Zero-point energy of ⁷⁴Ge³¹P from local energies

The ²Σ⁺ state of ⁷⁴Ge³¹P, not rotating and with electron spin ignored, is modelled in cm⁻¹ on the whole line by

H = −1.977 d²/dx² + V, V = 34980y² + 1500y³ + 700y⁴, y = 1 − e⁻ˣ < 1.

Here x = 1.6(r − 2.067) for a bond length r in Å, and the reduced mass 21.828 u gives the kinetic coefficient K = 1.977. V was fitted to CCSD(T)/def2-TZVPP energies from 1.86 to 2.34 Å (rms error 1 cm⁻¹ about its unrounded minimum) and made to keep a single well outside that range; the rounded numbers define H.

Enclose the lowest eigenvalue E₀, and test the spectroscopic formulas for ⁷⁴Ge³¹P against it. All claims are about this model, not about experiment.

Bounds, including any figure marked "at least", are rounded outwards (lower ones down, upper ones up). Slacks and percentages come from the printed numbers.

Expanding, V = 34980(x² − 0.9571x³ + 0.539x⁴ + …). Perturbation theory then gives levels Y₀₀ + ωₑ(v + ½) − ωₑxₑ(v + ½)², with ωₑ = 2√(1.977·34980) = 525.9485146, ωₑxₑ = 1.7973069 and Dunham's constant Y₀₀ = 0.0034436.

A Morse curve D(y − η)² has levels (2v + 1)√(KD)(1 − η) − K(v + ½)². With D = 34187 and η = −0.00017, V minus that curve is about −0.000988 − 11.62y + 793y² + 1500y³ + 700y⁴, which is at least −0.044 (lowest at y = 0.007). So

E₀ ≥ √(1.977·34187)·1.00017 − 1.977/4 − 0.044 ≥ 259.48.

For A = d/dx + W(y), H = K A†A + U with U = V − KW² + K(1 − y)dW/dy, so E₀ ≥ min U. A linear W repeats the Morse comparison. A term wy² in W would cancel the 1500y³ at w ≈ 2.85, and keeps U bounded below for |w| < √(700/1.977) = 18.8. Take

W = −0.47856 + 133.015y + 2.85y²,
U ≈ 262.5179 − 0.007282y − 4.918y² + 1.067y³ + 683.9y⁴.

U has minima 262.5092 at y = −0.060 and 262.5088 at y = 0.060, so E₀ ≥ 262.508. That removes 99% of the Morse bound's slack. It is still 0.020 under the best upper bound below, 262.5283174. In an uncertified grid solution the discarded K⟨A†A⟩ accounts for under 10⁻⁵ cm⁻¹, and the rest is the mean of U above the bound.

From above, take φ = exp(−132.53x − 133e⁻ˣ). Integrating by parts, 266⟨yⁿ⁺¹⟩ = (0.94 − n)⟨yⁿ⟩ + n⟨yⁿ⁻¹⟩, so ⟨y⟩ = 0.003534, ⟨y²⟩ = 0.00375860139, ⟨y³⟩ = 1.1592×10⁻⁵ and ⟨y⁴⟩ = 4.2300×10⁻⁵. The kinetic energy is 1.977·132.53/2, and

E₀ ≤ ⟨H⟩ ≈ 131.005905 + 131.475877 + 0.017388 + 0.029610, at most 262.52879.

The local energy Hφ/φ ≈ 262.504 − 15.78y + 8.847y² + 1500y³ + 700y⁴ has variance σ² = 0.70500. Also V ≥ 34200(y + 0.0004)² − 1, which puts E₁ above 774.9. Temple's inequality, E₀ ≥ ⟨H⟩ − σ²/(E₁ − ⟨H⟩), then lowers ⟨H⟩ by 0.70500/(774.9 − 262.52879) ≈ 0.001376, to E₀ ≥ 262.52740.

Now multiply φ by a polynomial F(y). Any positive ψ gives Barta's bound E₀ ≥ min Hψ/ψ, which is the factorization with W = −ψ′/ψ; a linear program chooses F for it. Temple's bound uses the F of lowest energy (Ritz's). Each slack is the distance below 262.5283174, relative to the anharmonic shift |E₀ − ωₑ/2| = 0.446.

degree ≤ | Barta | slack | Temple | slack | Ritz (upper) | time
0 | −1246.09 | 338000% | 262.52740 | 0.21% | 262.52879 | 300 ms
2 | 259.93 | 583% | 262.52739 | 0.21% | 262.52878 | 400 ms
4 | 262.466 | 14% | 262.5283167 | 0.00016% | 262.5283176 | 500 ms
6 | 262.5263 | 0.45% | 262.5283173 | 2.2×10⁻⁵% | 262.5283174 | 800 ms
8 | 262.528294 | 0.0052% | 262.5283173 | 2.2×10⁻⁵% | 262.5283174 | 2.7 s

Barta's certificate for degree ≤ 6 is F = 1 + 0.0086404y − 0.00533y² − 0.952y³ − 1.055y⁴ − 0.704y⁵ + 1.71y⁶. Its local energy dips to 262.52640 at y = −0.120, 262.52630 at y = −0.010 and 262.52632 at y = 0.094, while φ has an rms width of 0.061 in y. Sturm's theorem shows that neither F nor (H − 262.5263)(Fφ)/φ has a root with y ≤ 1.

Barta's bound passes Temple's for φ alone at degree 8. For ⁷⁴Ge³¹P the best enclosure is 262.5283173 ≤ E₀ ≤ 262.5283174 cm⁻¹. Hence ωₑ/2 = 262.974 is too high by at least 0.44, ωₑ/2 − ωₑxₑ/4 = 262.52493 is too low by at least 0.0033 and ωₑ/2 − ωₑxₑ/4 + Y₀₀ = 262.5283742 is too high by at least 5.6×10⁻⁵.

Gaps and ratios use the printed bounds unless stated. Intermediate decimals and uncertified values are each rounded from full precision. The final lower bound is the table's at degree 6, and the worked certificates are lower rungs.